CH₃ torsion in 1,1-difluoropropane: the A–E splitting

The CH₃ group of 1,1-difluoropropane (SMILES CCC(F)F), with the dihedral H–C–C–C near 60°, turns about its C–C bond. In cm⁻¹, on 2π-periodic functions,

H = −5.54 d²/dφ² + V, V = 983(1 − cos 3φ)/2 + 4(1 − cos 6φ)/2.

V was fitted to MP2/def2-TZVP energies along a relaxed scan, and F = 5.54 comes from the reduced moment of inertia; the rounded numbers define H.

H mixes the waves exp(imφ) only within a class of m modulo 3. Let E_A and E_E be the lowest levels for m ≡ 0 and m ≡ 1, and bound δ = E_E − E_A. All claims are about this model, not about experiment.

Bounds, including derived ones, are rounded outwards (lower ones down, upper ones up). Widths, ratios and the difference of two Ritz values come from the printed numbers.

With c = cos 3φ, V = 495.5 − 491.5c − 4c² ≥ 0. The positive function exp(bc) has local energy Hψ/ψ = V + 49.86(bc − b²(1 − c²)). At b = 2.1 that is 275.6174 − 386.794c + 215.8826c², least at c = 0.896, so by Barta's inequality both levels are at least 102.36.

In plane waves the diagonal is 5.54m² + 493.5, and m is coupled to m ± 3 by −245.75 and to m ± 6 by −1. For E_E keep the 5 waves m = −5, −2, 1, 4, 7, whose diagonal entries are 632, 515.66, 499.04, 582.14, 764.96. The lowest eigenvector of this block is about (0.270, 0.561, 0.637, 0.424, 0.162), and gives E_E ≤ 118.1.

Since V ≥ 0 and E_E ≤ 118.1, on the omitted waves H − E_E is at least the diagonal matrix 5.54m² − 118.1, which is 236.46 at m = −8, 435.9 at m = 10, 552.24 at m = −11 and 818.16 at m = 13, and larger beyond. Eliminating them (a Schur complement) therefore takes at most Σₘ H_am H_mb/(5.54m² − 118.1) from the block, as a matrix in a and b. The corners lose 245.75²/236.46 + 1²/552.24 = 255.41 at m = −5 and 245.75²/435.9 + 1²/818.16 = 138.55 at m = 7; the off-diagonal entries beside them lose 1.04 and 0.564, and the diagonal loses 0.00423 at m = −2 and 0.00229 at m = 4. With 79.6 subtracted from its diagonal, the lowered block has the positive pivots 297.0, 231.0, 156.2, 112.5, 0.77. So E_E ≥ 79.6.

Keeping more waves of least |m| in each class gives (fewer than 3 do not bound δ, and are left out):

waves | E_A | E_E | δ | width/final δ | time
3 | [−1545, 170] | ≤ 173.8 | no bound | – | 5 ms
5 | [93.5, 116.3] | [79.6, 118.1] | [−37, 25] | 1600000 | 10 ms
7 | [107.8, 108.9] | [107.4, 109.1] | [−1.5, 1.3] | 70000 | 30 ms
9 | [108.228, 108.258] | [108.219, 108.275] | [−0.039, 0.047] | 2200 | 40 ms
11 | [108.23726, 108.23776] | [108.2371, 108.2383] | [−0.0007, 0.0011] | 45 | 60 ms
13 | [108.2373724, 108.2373775] | [108.237410, 108.237424] | [3.2×10⁻⁵, 5.2×10⁻⁵] | 0.50 | 90 ms
15 | [108.237373300, 108.237373332] | [108.237413061, 108.237413155] | [3.972×10⁻⁵, 3.986×10⁻⁵] | 0.0035 | 100 ms
17 | [108.23737330454, 108.23737330468] | [108.23741307528, 108.23741307573] | [3.977060×10⁻⁵, 3.977119×10⁻⁵] | 1.5×10⁻⁵ | 100 ms

With 3 waves the omitted floor, 138.5 at |m| = 5, is not above the rounded upper bound 173.8, so E_E has no Schur bound. Barta's bound misses E_A by 5.9, or 150000 times δ, and the Schur bound overtakes it with 7 waves. The two levels' brackets separate with 13 waves. The difference of two Ritz values is no bound: with 11 waves it is 0.00054. For 1,1-difluoropropane the splitting is 1.1922 to 1.1924 MHz, 7.18×10⁻⁶ of the free rotor's value 5.54 cm⁻¹.

Changing one thing at a time:

change | waves | E_A | δ | lower end/3.977060×10⁻⁵
CD₃ (F = 2.9) | 23 | [78.995, 78.996] | [3.806×10⁻⁸, 3.807×10⁻⁸] | 0.000957
CT₃ (F = 2.02) | 27 | [66.173, 66.174] | [2.664×10⁻¹⁰, 2.665×10⁻¹⁰] | 6.70×10⁻⁶
cos 6φ term dropped | 17 | [107.48, 107.49] | [4.10077×10⁻⁵, 4.10082×10⁻⁵] | 1.03
coefficient 983 lowered to 840 | 17 | [99.910, 99.911] | [0.0001345, 0.0001346] | 3.38
coefficient 983 raised to 1100 | 19 | [114.61, 114.62] | [1.555×10⁻⁵, 1.556×10⁻⁵] | 0.391

Without the term in cos 6φ H is Mathieu's operator with q = 983/49.86 ≈ 19.7152. The deep-well formula 299.16·√(2/π)·q^(3/4)·exp(−4√q) gives 4.321×10⁻⁵, which is 1.05 times the certified 4.10077×10⁻⁵.

Gaps and ratios use the printed bounds unless stated. Intermediate decimals and uncertified values are each rounded from full precision. The final splitting is the row with 17 waves.